A ring of 19 squares around 1/4 of a flux quantum

· A B · · · ·
C D E F G H I
· J ○ ○ K L M
N O P Q R S ·

A flux f = 1/4 threads the hole ○, and the lettered unit squares are field-free, with Neumann walls. Bound the lowest eigenvalue λ₁ of the continuum magnetic Laplacian.

Bounds, including those on the difference between two levels, are rounded outwards (lower ones down, upper ones up). Gaps and that difference come from the printed bounds.

For an upper bound, let ψ have constant modulus, and let its phase change only across the strips from the hole to the outside: F, J, P and Q of length 1; BE of length 2; KLM of length 3. They add like resistors, to Σ1/length = 29/6, so λ₁ ≤ (π/2)²/(19×29/6) ≤ 0.0269.

From below, split ψ into its means on the squares and a remainder, which costs at least π². That gives 1/λ₁ ≤ 1/a + 1/π², where a is the lowest level of the squares' graph Laplacian, with the phase π/2 on OP. Less 0.014, that matrix has these Gaussian pivots:

square | neighbours | diagonal | pivot
A | B D | 1.986 | 1.986
B | A E | 1.986 | 1.482
C | D | 0.986 | 0.986
D | A C E J | 3.986 | 2.297
E | B D F | 2.986 | 1.530
F | E G | 1.986 | 1.333
G | F H K | 2.986 | 2.236
H | G I L | 2.986 | 2.539
I | H M | 1.986 | 1.592
J | D O | 1.986 | 1.175
K | G L R | 2.986 | 2.420
L | H K M S | 3.986 | 2.868
M | I L | 1.986 | 0.756
N | O | 0.986 | 0.986
O | J N P | 2.986 | 1.098
P | O Q | 1.986 | 1.075
Q | P R | 1.986 | 1.056
R | K Q S | 2.986 | 1.405
S | L R | 1.986 | 0.00092

All 19 are positive, so a > 0.014 and λ₁ ≥ 0.0139. On Crouzeix–Raviart triangles of diameter h:

h | edges | Liu's bound | linear Ritz | gap/Ritz | time
1 | 129 | 0.0152 | 0.0191 | 20% | 20 ms
1/2 | 486 | 0.0162 | 0.0178 | 9.0% | 40 ms
1/4 | 1884 | 0.01665 | 0.01726 | 3.5% | 90 ms
1/8 | 7416 | 0.01682 | 0.01708 | 1.5% | 0.4 s

Given Liu's bound on a higher level, Lehmann–Goerisch with quartic elements encloses two.

f | graph bound | given | λ₁ | λ₂ | strips' bound
1/12 | 0.00158 | λ₃ ≥ 0.346 | 0.001922 to 0.001923 | 0.1661 to 0.1662 | π²/3306 ≤ 0.00299
1/6 | 0.00631 | λ₃ ≥ 0.355 | 0.007633 to 0.007634 | 0.1522 to 0.1523 | 2π²/1653 ≤ 0.0120
1/4 | 0.0139 | λ₃ ≥ 0.367 | 0.01694 to 0.01695 | 0.1331 to 0.1332 | 3π²/1102 ≤ 0.0269
1/3 | 0.0243 | λ₃ ≥ 0.378 | 0.02946 to 0.02947 | 0.1119 to 0.1120 | 8π²/1653 ≤ 0.0478
5/12 | 0.0364 | λ₃ ≥ 0.385 | 0.04406 to 0.04407 | 0.09155 to 0.09157 | 25π²/3306 ≤ 0.0747
1/2 | 0.0446 | λ₃ ≥ 0.388 | 0.05402 to 0.05403 | 0.07956 to 0.07958 | 6π²/551 ≤ 0.108

At f = 1/2 they avoid crossing by 0.0255 to 0.0256, and the lower quartic state has these probabilities, in percent and uncertified:

   ·  4.1  4.7    ·    ·    ·    ·
 3.1  3.2  4.6  6.5  8.2  9.5 10.3
   ·  1.1    ○    ○  7.6  9.0 10.1
 0.1  0.1  0.5  2.9  6.2  8.2    ·